Cutting a C₂₄H₁₈ hydrocarbon with four hexagons into fragments: lower bounds in the Hubbard model

The molecule is C₂₄H₁₈, with the SMILES C=Cc1cc(C=Cc2ccccc2)c2cc3ccccc3cc2c1. Its 24 carbons, numbered in that order, have one π orbital each, and the 27 bonds are 1–2–…–13, 14–15–…–24, 3–24, 5–14, 8–13, 14–23 and 16–21. The Hamiltonian is H = −t Σ hᵢⱼ + U Σ nᵢ↑nᵢ↓, where hᵢⱼ = Σσ (c†ᵢσ cⱼσ + h.c.) hops along a bond. Here t = 1 and U = 6, so energies are in units of t.

We bound E₀, the lowest energy of this finite lattice model with 24 π electrons, using interacting pieces of at most six atoms.

Bounds are rounded outwards (lower ones down, upper ones up, after a tiny safety margin that can shift even round values). Gaps and percentages come from the printed numbers.

From above, the best determinant found, which breaks spin symmetry with |n↑ − n↓| up to 0.94, gives −8.675 and a matrix-product state of bond dimension 300 gives E₀ ≤ −11.096, with a hopping energy of −20.6. For a lower bound, put xᵢ = nᵢ − 1 and qᵢ = xᵢ²/2. Since Σxᵢ = 0, the on-site terms equal 6Σqᵢ. If H is cut into pieces, E₀ is at least the sum of their lowest eigenvalues, each taken over all electron numbers N and spins S (Anderson's bound).

Start with the bonds. Each term is shared equally among those of the 27 pieces that contain it. Like pieces share a row.

piece | how many | N, S | energy ≥
−h₁₂ + 6q₁ + 3q₂ | 1 | 2, 0 | −0.7604
−h₂₃ + 3q₂ + 2q₃ | 15 | 2, 0 | −1.1085
−h₅,₁₄ + 2(q₅ + q₁₄) | 3 | 2, 0 | −1.2361
−h₆₇ + 3(q₆ + q₇) | 8 | 2, 0 | −1.0001

So E₀ ≥ −0.7604 − 15×1.1085 − 3×1.2361 − 8×1.0001 = −29.0970. The pieces' ground states disagree: ⟨q₂⟩ is 0.063 in {1, 2} but 0.117 in {2, 3} (the symmetry-averaged trial state has 0.058). Moving a little of a term to the piece where it contributes the higher energy raises the sum.

The next table tunes the shares, then adds a free-electron piece that spans the whole graph (its minimum is −Σ|one-electron levels|), and then lets overlapping pieces trade terms Sᵢ·Sⱼ, xᵢxⱼ and longer hops that cancel in the sum. A piece that lies inside a larger one is dropped. A linking piece is a bond that those rings miss, with its neighbours if that makes at most six.

pieces | how many | atoms in each | equal | tuned | free piece | trades | gap/hopping energy | seconds
bonds | 27 | 2 | −29.10 | −28.90 | −24.38 | −24.38 | 64% | 6.8
stars (an atom and its neighbours) | 23 | 3–4 | −16.89 | −13.92 | −13.92 | −13.75 | 13% | 11
connected triples | 37 | 3 | −18.56 | −16.06 | −16.06 | −16.01 | 24% | 13
hexagons with linking pieces | 8 | 4–6 | −14.43 | −13.30 | −13.30 | −13.12 | 9.8% | 28
connected sets of four | 57 | 4 | −17.89 | −13.47 | −13.47 | −12.97 | 9.1% | 120
bonds with all their neighbours | 26 | 4–6 | −16.19 | −12.87 | −12.87 | −12.52 | 6.9% | 56

For the bonds with all their neighbours, the three steps remove 65%, 0% and 7% of the equal shares' gap. The connected sets of four end above the hexagons with linking pieces, although the latter have up to six atoms.

Here is a whole certificate on the hexagons with linking pieces, with the shares from the column “tuned” rounded. One piece is left with no terms. A piece's slack is its mean in the trial state less its bound.

piece | copies | N, S | energy ≥ | slack
−(h₁₂ + h₂₃) − 0.5h₃₄ − 0.4h₃,₂₄ + 6(q₁ + q₂) + 4.4q₃ + 0.9q₄ − 0.1q₂₄ | 1 | 4, 0 or 6, 0 | −1.391 | 0.114
−0.5(h₃₄ + h₁₄,₂₃) − 0.6h₃,₂₄ − 0.3h₄₅ − 0.2h₅,₁₄ − h₂₃,₂₄ + 1.6q₃ + 4.3q₄ − 0.2q₅ + 1.9q₁₄ + 3.4q₂₃ + 6.1q₂₄ | 1 | 6, 0 | −1.550 | 0.443
−0.7h₄₅ − h₅₆ − 0.8h₅,₁₄ − 0.4h₆₇ + 0.8q₄ + 6.2q₅ + 5.5q₆ + 1.1q₁₄ | 1 | 5, 1/2 | −1.407 | 0.284
−0.6(h₆₇ + h₈₉ + h₈,₁₃) − h₇₈ + 0.5q₆ + 6q₇ + 6.6q₈ + 0.6(q₉ + q₁₃) | 1 | 5, 1/2 | −1.289 | 0.194
−0.4(h₈₉ + h₈,₁₃) − (h₉,₁₀ + h₁₀,₁₁ + h₁₁,₁₂ + h₁₂,₁₃) − 0.6q₈ + 5.4(q₉ + q₁₃) + 6(q₁₀ + q₁₁ + q₁₂) | 1 | 5, 1/2 or 7, 1/2 | −2.231 | 0.092
−(h₁₄,₁₅ + h₁₅,₁₆ + h₂₁,₂₂ + h₂₂,₂₃) − 0.5h₁₄,₂₃ − 0.4h₁₆,₂₁ + 3q₁₄ + 6(q₁₅ + q₂₂) + 2.8(q₁₆ + q₂₁) + 2.6q₂₃ | 1 | 6, 0 | −2.732 | 0.679
−(h₁₆,₁₇ + h₁₇,₁₈ + h₁₈,₁₉ + h₁₉,₂₀ + h₂₀,₂₁) − 0.6h₁₆,₂₁ + 3.2(q₁₆ + q₂₁) + 6(q₁₇ + q₁₈ + q₁₉ + q₂₀) | 1 | 6, 0 | −2.756 | 0.453

So E₀ ≥ −1.391 − 1.550 − 1.407 − 1.289 − 2.231 − 2.732 − 2.756 = −13.356. The slacks add up to 2.259, which is this certificate's gap up to rounding, and 30% of that lies in the piece on {14, 15, 16, 21, 22, 23}. The best entry in the table of all the cuts gives −12.52 ≤ E₀ ≤ −11.096.